Deep tunnelling of CD₃ in 1-pentyne

The CD₃ group of 1-pentyne (SMILES C#CCCC), with the dihedral C–C–C–C near 180°, turns about its C–C bond. In cm⁻¹, on 2π-periodic functions,

H = −3.46 d²/dφ² + V, V = 1068(1 − cos 3φ)/2 + (1 − cos 6φ)/2.

V was fitted to MP2/def2-TZVP energies along a relaxed scan, and F = 3.46 comes from the reduced moment of inertia; the rounded numbers define H.

The ground state, of energy E₀, has period 2π/3. The lowest level whose state gains a phase exp(2πi/3) over that angle lies higher by δ. Bound δ without subtracting two energies. All claims are about this model, not about experiment.

Bounds on E₀, δ and the integrals M and R are rounded outwards (lower ones down, upper ones up), but the tabulated q± and ψ± to the nearest. Ratios, percentages and bounds on δ come from the printed numbers.

Put θ = 3φ, let ψ be the ground state, and write M = ∫ψ² dθ and R = ∫ψ⁻² dθ over one period. Write the other state as fψ, with f(θ + 2π) = exp(2πi/3)f(θ). Then δ = min 31.14∫ψ²|f′|²/∫ψ²|f|². Over any period f changes by √3|f|, so by Cauchy–Schwarz 3|f|² ≤ R∫ψ²|f′|², and δ ≥ 93.42/(MR). Since 4·1 < 1068, V rises all the way from θ = 0 to π, and ψ falls. Now try f = 1 + (exp(2πi/3) − 1)t, with t(θ) = R⁻¹∫₀^θ ψ⁻². It has |f|² = 1 − 3t(1 − t), and ψ²t ≤ θ/R up to π, so ∫ψ²|f|² ≥ M − 3π²/R and δ ≤ 93.42/(MR − 3π²).

A rough E₀ is enough. With c = cos θ, exp(2.8c) has local energy 290.8624 − 446.808c + 243.1376c² ≥ 85.5, which is Barta's lower bound. The state cos^10(θ/2) has ⟨c⟩ = 10/11 and energy 31.14·10²/76 + 1068/22 + 21/(11·12) ≈ 40.97 + 48.55 + 0.16. So 85.5 ≤ E₀ ≤ 89.7.

Start at the barrier top with ψ = 1, ψ′ = 0, and follow ψ″ = qψ, q = (V − E₀)/31.14, into the well. By Sturm's comparison a larger q makes ψ larger. On 6 steps of 30°, use q₊ = (max V − 85.5)/31.14 or q₋ = (min V − 89.7)/31.14, with values of ψ± at each step's end:

θ | V | q₋ | q₊ | ψ₋ | ψ₊
180° to 150° | 1068.0 to 996.7 | 29.13 | 31.55 | 8.47 | 9.49
150° to 120° | 996.7 to 801.8 | 22.87 | 29.26 | 110 | 164
120° to 90° | 801.8 to 535.0 | 14.30 | 23.00 | 898 | 2150
90° to 60° | 535.0 to 267.8 | 5.718 | 14.43 | 3990 | 17700
60° to 30° | 267.8 to 71.8 | −0.5751 | 5.853 | 8730 | 79600
30° to 0° | 71.8 to 0.0 | −2.881 | −0.4402 | held | 177000

The first entries are cosh(5.397π/6) and cosh(5.617π/6). ψ₋ is held constant from the step on which it would turn down, since the true ψ keeps rising. Integrating exactly, M ≤ 2∫ψ₊² ≤ 2.09×10¹⁰ and R ≤ 2∫ψ₋⁻² ≤ 0.371, which already proves δ ≥ 1.20×10⁻⁸ cm⁻¹. The table refines the steps, and its starred rows use 89.342 ≤ E₀ ≤ 89.343, from 13 plane waves and a Schur complement.

steps | M | R | δ | upper/lower | time
6 | [1.31×10⁸, 2.09×10¹⁰] | [0.356, 0.371] | [1.20×10⁻⁸, 2.01×10⁻⁶] | 170 | 2 ms
20 | [9.09×10⁸, 4.38×10⁹] | [0.3564, 0.3590] | [5.94×10⁻⁸, 2.89×10⁻⁷] | 4.9 | 3 ms
100 | [1.65×10⁹, 2.47×10⁹] | [0.3567, 0.3578] | [1.05×10⁻⁷, 1.59×10⁻⁷] | 1.51 | 9 ms
500 | [1.86×10⁹, 2.20×10⁹] | [0.35680, 0.35764] | [1.18×10⁻⁷, 1.41×10⁻⁷] | 1.19 | 40 ms
2500 | [1.90×10⁹, 2.15×10⁹] | [0.35683, 0.35762] | [1.21×10⁻⁷, 1.38×10⁻⁷] | 1.14 | 200 ms
2500* | [1.926×10⁹, 1.949×10⁹] | [0.357535, 0.357548] | [1.340×10⁻⁷, 1.357×10⁻⁷] | 1.013 | 200 ms
20000* | [1.9360×10⁹, 1.9390×10⁹] | [0.3575407, 0.3575424] | [1.3475×10⁻⁷, 1.3497×10⁻⁷] | 1.0016 | 1.5 s

At 2500 steps the rough E₀ accounts for 90% of ln(upper/lower). In the end E₀ is known to 0.001 cm⁻¹ and δ to 2.2×10⁻¹⁰, or 0.16% of itself; subtraction would need both levels to 12 digits (uncertified, it gives 1.3485×10⁻⁷). Half a tunnelling period of the CD₃ group in 1-pentyne is about 0.00012 s. Mathieu's deep-well formula 186.84·√(2/π)·s^(3/4)·exp(−4√s), with s = 1068/31.14 ≈ 34.2967 and the term 1(1 − cos 6φ)/2 ignored, gives 1.42×10⁻⁷, or 1.05 times the lower bound.

Gaps and ratios use the printed bounds unless stated. Intermediate decimals and uncertified values are each rounded from full precision. The final bounds are the row with 20000 steps, and the worked staircase is the first row.